Ground-state bootstrap of three coupled Kerr oscillators with one-photon driving

Bosonic modes a, b and c have, with no cut-off on the number of quanta,
  H = a†²a² + a†a + 3(a† + a) + b†²b² + b†b + 3(b† + b) + c†²c² + c†c + 3(c† + c) + 2(a†b + b†a) + 2(a†c + c†a).
Bound its lowest eigenvalue E₀ on both sides.

Bounds, including derived ones, are rounded outwards (lower ones down, upper ones up). Widths and growth factors come from the printed numbers, and keep two significant digits.

Means are taken in a ground state, averaged over (b, c) → (c, b) and complex conjugation, so they are real. The equations of motion are
  [a, H] = 2a†a² + a + 2b + 2c + 3
  [b, H] = 2b†b² + 2a + b + 3
  [c, H] = 2c†c² + 2a + c + 3
Stationarity, ⟨[O, H]⟩ = 0, gives
  O = a: 2⟨a†a²⟩ + ⟨a⟩ + 2⟨b⟩ + 2⟨c⟩ + 3 = 0
  O = b: 2⟨b†b²⟩ + 2⟨a⟩ + ⟨b⟩ + 3 = 0
  O = a²: 4⟨a†a³⟩ + 4⟨a²⟩ + 4⟨ab⟩ + 4⟨ac⟩ + 6⟨a⟩ = 0
  O = a†b: −2⟨a†b†a²⟩ + 2⟨b†²ab⟩ + 2⟨a†a⟩ − 2⟨b†b⟩ − 2⟨c†b⟩ + 3⟨a⟩ − 3⟨b⟩ = 0
  O = ab: 2⟨a†a²b⟩ + 2⟨b†ab²⟩ + 2⟨a²⟩ + 2⟨ab⟩ + 2⟨b²⟩ + 2⟨bc⟩ + 3⟨a⟩ + 3⟨b⟩ = 0
No operator lowers the ground energy, so ⟨O†[H, O]⟩ ≥ 0:
  O = a: −2⟨a†²a²⟩ − ⟨a†a⟩ − 2⟨b†a⟩ − 2⟨c†a⟩ − 3⟨a⟩ ≥ 0
  O = a†: 2⟨a†²a²⟩ + 5⟨a†a⟩ + 2⟨b†a⟩ + 2⟨c†a⟩ + 3⟨a⟩ + 1 ≥ 0
  O = b: −2⟨b†²b²⟩ − 2⟨b†a⟩ − ⟨b†b⟩ − 3⟨b⟩ ≥ 0
  O = b†: 2⟨b†²b²⟩ + 2⟨b†a⟩ + 5⟨b†b⟩ + 3⟨b⟩ + 1 ≥ 0
  O = a†a: −2⟨b†a⟩ − 2⟨c†a⟩ − 3⟨a⟩ ≥ 0
  O = a†b: 2⟨a†²b†a²b⟩ − 2⟨a†b†²ab²⟩ − 2⟨a†b†a²⟩ + 4⟨a†b†ab⟩ + 2⟨b†²ab⟩ + 2⟨b†c†ab⟩ − 2⟨b†²b²⟩ − 3⟨a†ab⟩ + 3⟨b†ab⟩ − 2⟨b†a⟩ − 3⟨b⟩ ≥ 0

By themselves, squares O†O with O above degree 2 add nothing, since their leading terms can't cancel. They count in the rows that impose both ⟨O†O⟩ ≥ 0 and ⟨O†[H, O]⟩ ≥ 0. The table has the least and greatest ⟨H⟩ that the constraints allow, for all O up to a degree, from exactly checked semidefinite duals. The width between them is relative to 1.20, the best upper bound's gain over the best coherent state, whose energy is about −9.204.

constraints | free moments | lower | upper | width | seconds
squares only | 64 | −10.418 | none | — | 0.1
both, degree 2 | 110 | −10.416 | −9.207 | 1.0 | 0.6
both, degree 3 | 410 | −10.402861 | −10.40196 | 7.5×10⁻⁴ | 39

A trial state with 18 oscillator states a mode gives E₀ ≤ −10.402821. With constraints left out at degree 3, each bound's distance from the opposite end of the best interval, [−10.402861, −10.402821], grows by the factor in brackets:

restriction | lower | upper
O above degree 2 only annihilates | −10.4111 (×210) | −10.092 (×350)
O above degree 2 has at most one creation operator | −10.4044 (×39) | −10.349 (×60)
no O above degree 2 mixes modes | −10.4057 (×72) | −10.250 (×170)
⟨O†[H, O]⟩ ≥ 0 only to degree 2, stationarity kept | −10.40320 (×9.5) | −10.382 (×23)
⟨O†O⟩ only to degree 2 | −10.4076 (×120) | −10.341 (×69)

With ⟨H⟩ at most the trial state's energy, the constraints bound other means, beside uncertified values.

mean of | certified at degree 3 | an optimum with squares only
a†a | [0.98079, 0.98099] | 0.99
b†b | [1.61385, 1.61395] | 1.61
a†²a² | [0.42081, 0.42113] | 0.42
a† + a | [1.55058, 1.55089] | 1.53
a†² + a² | [0.41613, 0.41662] | 0.38
a†b + b†a | [−2.28906, −2.28872] | −2.29
a†b† + ab | [−1.39483, −1.39430] | −1.35
a†b†ab | [1.34697, 1.34726] | 1.37

The best coherent state, rounded to a = 0.8, b = −1.2 and c = −1.2, gives E₀ ≤ −9.203. The ratio ⟨a†²a²⟩/⟨a†a⟩² is in [0.4372, 0.4378], so the number distribution is narrower than Poisson's. The variance of a + a† is in [0.9724, 0.9744], below the vacuum's 1. The covariance of a†a and b†b is negative, in [−0.23630, −0.23558].